Consistent marginals for the spin-1 Heisenberg chain with four-spin exchange

Each site n ∈ ℤ has a spin Sₙ of length 1 (ħ = 1), and

H = Σₙ [Sₙ·Sₙ₊₁ − 0.5 (Sₙ·Sₙ₊₁)(Sₙ₊₂·Sₙ₊₃)].

Bound the ground-state energy per site, e, by requiring a cluster's density matrix to look translation invariant.

Gaps and percentages come from the printed, rounded numbers.

On S₁…S₅, sharing each term equally among its copies gives

K = (1/4) (S₁·S₂ + S₂·S₃ + S₃·S₄ + S₄·S₅) − (1/4) [(S₁·S₂)(S₃·S₄) + (S₂·S₃)(S₄·S₅)],

whose translates add up to H. The lowest sectors of K begin at −2.159 for total spin 0 (6 multiplets), −2.5923 for 1 (15) and −1.614 for 2 (15). So e ≥ −2.5923 (bounds are verified and rounded outwards). Averaged over translations, the true state has the same reduced density matrix (marginal) on S₁…S₄ and S₂…S₅, and minimizing ⟨K⟩ under that condition raises the bound to −2.5697. To see what matters, each row below requires one more operator to have the same mean on all its copies in the cluster. Each was picked for its gain and simplicity, from up to 13 tried at that step.

operator | copies' means in the previous optimal density matrix | e ≥ | part of the full gain so far
{Sₙ·Sₙ₊₁, Sₙ₊₁·Sₙ₊₂} (anticommutator) | 3.13, 2.73, 3.13 | −2.5722 | 89%
Sₙ·Sₙ₊₂ | 0.817, 0.828, 0.817 | −2.5701 | 98%

The multipliers of these conditions add terms that cancel between translates. Rounded, they give the certificate

K′ = 0.2 S₁·S₂ + 0.3 S₂·S₃ + 0.3 S₃·S₄ + 0.2 S₄·S₅ − 0.25 (S₁·S₂)(S₃·S₄) − 0.25 (S₂·S₃)(S₄·S₅) + 0.1 {S₁·S₂, S₂·S₃} − 0.2 {S₂·S₃, S₃·S₄} + 0.1 {S₃·S₄, S₄·S₅} − 0.2 S₁·S₃ + 0.4 S₂·S₄ − 0.2 S₃·S₅.

The lowest sectors of K′ begin at −2.159 for total spin 0, −2.5701 for 1 and −1.927 for 2. So e ≥ −2.5701. The full −2.5697 uses all the conditions, in a separate certificate.

Matrix-product states of bond dimension χ give e ≤ −2.271 (χ = 2), −2.361 (χ = 4), −2.426 (χ = 8) and −2.429 (χ = 16 to 32). The best product state found has −1.500, so the correlation energy is about 0.929. The table's three lower bounds impose no condition, equal means for the terms of H, and equal marginals. The gap from the third to −2.429 is given relative to the correlation energy.

cluster | states | no condition | terms of H | marginals | gap | time
S₁…S₄ | 81 | −3.406 | −2.896 | −2.896 | 50% | 0.1 s
S₁…S₅ | 243 | −2.5923 | −2.578 | −2.5697 | 15% | 0.1 s
S₁…S₆ | 729 | −2.739 | −2.573 | −2.5697 | 15% | 0.2 s
S₁…S₇ | 2187 | −2.534 | −2.499 | −2.495 | 7.1% | 3 s

Hence −2.495 ≤ e ≤ −2.429. The lower bound comes from the marginals on S₁…S₇, by a separate certificate that is not printed. On S₁…S₇, operators outside H close 6% of the gap left at −2.499.

uncertified mean | optimum on 5 spins | on 7 | trial state
Sₙ·Sₙ₊₁ | −1.418 | −1.402 | −1.393
(Sₙ·Sₙ₊₁)(Sₙ₊₂·Sₙ₊₃) | 2.303 | 2.184 | 2.073
{Sₙ·Sₙ₊₁, Sₙ₊₁·Sₙ₊₂} | 3.066 | 3.071 | 3.180
Sₙ·Sₙ₊₂ | 0.827 | 0.799 | 0.757

The optimum has entropy 1.58 bits on S₁…S₅ but 2.03 on S₁…S₄, a drop that no translation-invariant state can have. On S₁…S₇ the drop is 0.48 bits.

With coefficient g on O = (Sₙ·Sₙ₊₁)(Sₙ₊₂·Sₙ₊₃), equal marginals within S₁…S₆ and freshly optimized trial states with χ ≤ 16 give:

g | e ≥ | e ≤ | product state | gap | ⟨O⟩ at the optimum | in the trial state
−0.25 | −1.998 | −1.912 | −1.250 | 13% | 2.272 | 2.058
−0.5 | −2.5697 | −2.429 | −1.500 | 15% | 2.303 | 2.072
−0.75 | −3.148 | −2.948 | −1.750 | 17% | 2.320 | 2.080
−1 | −3.730 | −3.469 | −2.000 | 18% | 2.331 | 2.085
−1.5 | −4.899 | −4.512 | −2.500 | 19% | 2.343 | 2.090